Bounds from concavity in the attractive Hubbard model on the frustrated diamond chain at n = 1

Spin-½ electrons move on an infinite one-dimensional lattice with sites A, B and C in each cell. Each cell's bonds, with the far end's cell offset in brackets, are of two types:
  α (sides): A–B, A–C, B–A(1), C–A(1), with t = 1
  β (short diagonals): B–C, with t = 0.3
Coordination numbers are 4 for A, and 3 for B and C.

  H = −Σ_bonds t T_ij + Σ_sites U d_i,

with T_ij = Σ_σ (c†_iσ c_jσ + h.c.), n_i = n_i↑ + n_i↓ and d_i = n_i↑ n_i↓. Here U = −4. There is n = 1 electron per site, and e is the ground-state energy per site. Let x = 0.3 be the hopping on the β bonds. What do energy bounds at other values of x prove about w = ⟨∂H/∂x⟩ per site, in any ground state at x = 0.3?

Bounds on e and w are rounded outwards (lower ones down, upper ones up). Gaps come from the printed numbers.

Here w = −(1/3)⟨T_ij on β bonds⟩, averaged over equivalent terms. The ground state at x = 0.3 is a trial state at any other x, so e(x) ≤ e(0.3) + (x − 0.3)w. A lower bound at a larger x therefore limits w from below, and one at a smaller x from above.

Lower bounds come from Anderson's argument. In a symmetry-averaged state equivalent terms have equal means, so one cell of H − μ Σ n_i has the same mean as any cluster operator h with the same total coefficient for each type of term. That mean is at least the lowest level of h over all particle numbers. The equivalent sites are B ~ C. The coefficients are optimized on the sites A0 B0 C0 A1, and then on A0 B0 C0 A1 B1 C1 A2 B2, there with T_ij and S_i·S_j allowed on further pairs (S_i the spin at i), in 30 s a point. Sites are named by position, so B1 is site B of cell 1. Upper bounds are from matrix-product states of bond dimension up to 56. The gap between the two is given relative to the energy that the upper bound gains over uncorrelated sites, filled at random so as to minimize just the on-site terms.

At x = 0.3, with sites numbered from 1 as listed, the coefficients on four sites, at μ = −1.74, round to
  h = −4(T_12 + T_13 + T_24 + T_34)/4 − 0.3 T_23 − 4(d_1 + d_4)/2 − 8(d_2 + d_3)/2 + 1.74(n_1 + n_4)/2 + 3.48(n_2 + n_3)/2.
With 0, 1, 2, … electrons the lowest levels are about 0.00, −0.87, −2.85, −2.44, −3.231, −2.59, −3.200, −1.84, −1.56. The proved minimum gives e ≥ [−3.2312 − 1.74 × 3]/3 ≥ −2.818.

At x = 0.6, the coefficients on four sites, at μ = −1.57, round to
  h = −4(T_12 + T_13 + T_24 + T_34)/4 − 0.6 T_23 − 4(d_1 + d_4)/2 − 8(d_2 + d_3)/2 + 1.57(n_1 + n_4)/2 + 3.14(n_2 + n_3)/2.
The levels are about 0.00, −1.12, −3.41, −3.05, −3.837, −3.14, −3.832, −2.65, −2.58. The proved minimum gives e ≥ [−3.8371 − 1.57 × 3]/3 ≥ −2.850. A separate certificate, not shown, has less rounded coefficients, and its own minimum over all particle numbers gives −2.849.

The table's other lower bounds, including all those on 8 sites, come from separate certificates that are not shown. Unless stated otherwise, what follows uses the better lower bound in each row.
x | lower bound, 4 sites | lower bound, 8 sites | upper bound | uncorrelated sites | gap
0 | −2.809 | −2.654 | – | – | –
0.075 | −2.809 | −2.655 | – | – | –
0.15 | −2.811 | −2.658 | −2.618 | −2.000 | 6.5%
0.225 | −2.814 | −2.662 | – | – | –
0.3 | −2.818 | −2.668 | −2.627 | −2.000 | 6.5%
0.45 | −2.830 | −2.683 | – | – | –
0.6 | −2.849 | −2.703 | −2.663 | −2.000 | 6.0%
0.9 | −2.907 | −2.762 | – | – | –
1.2 | −2.986 | −2.847 | – | – | –

The chords from x = 0.3 are:
  to 0: w ≤ (−2.627 + 2.654)/0.3 ≤ 0.090
  to 0.075: w ≤ (−2.627 + 2.655)/0.225 ≤ 0.125
  to 0.15: w ≤ (−2.627 + 2.658)/0.15 ≤ 0.207
  to 0.225: w ≤ (−2.627 + 2.662)/0.075 ≤ 0.467
  to 0.45: w ≥ (−2.683 + 2.627)/0.15 ≥ −0.374
  to 0.6: w ≥ (−2.703 + 2.627)/0.3 ≥ −0.254
  to 0.9: w ≥ (−2.762 + 2.627)/0.6 ≥ −0.225
  to 1.2: w ≥ (−2.847 + 2.627)/0.9 ≥ −0.245
So −0.225 ≤ w ≤ 0.090, from x = 0.9 and 0. The trial state has −0.082 (uncertified). With four sites the range is −0.399 to 0.607. The short chord to 0.45 is not the best, and over so small a step the gap 0.041 amounts to 0.27 in w.

At x = 0.15 the best chords go to 0.6 and 0: w ≥ (−2.703 + 2.618)/0.45 ≥ −0.189 and w ≤ (−2.618 + 2.654)/0.15 ≤ 0.240, against −0.042 in the trial state.
At x = 0.6 the best chords go to 1.2 and 0.075: w ≥ (−2.847 + 2.663)/0.6 ≥ −0.307 and w ≤ (−2.663 + 2.655)/0.525 ≤ −0.015, against −0.161 in the trial state.
These two ranges overlap, so they do not prove that w changes at all. Concavity also fills in the table: e(0.375) is at least the average of −2.668 and −2.683, so at least −2.676, and at most −2.627 + 0.075 × (0.090) ≤ −2.620.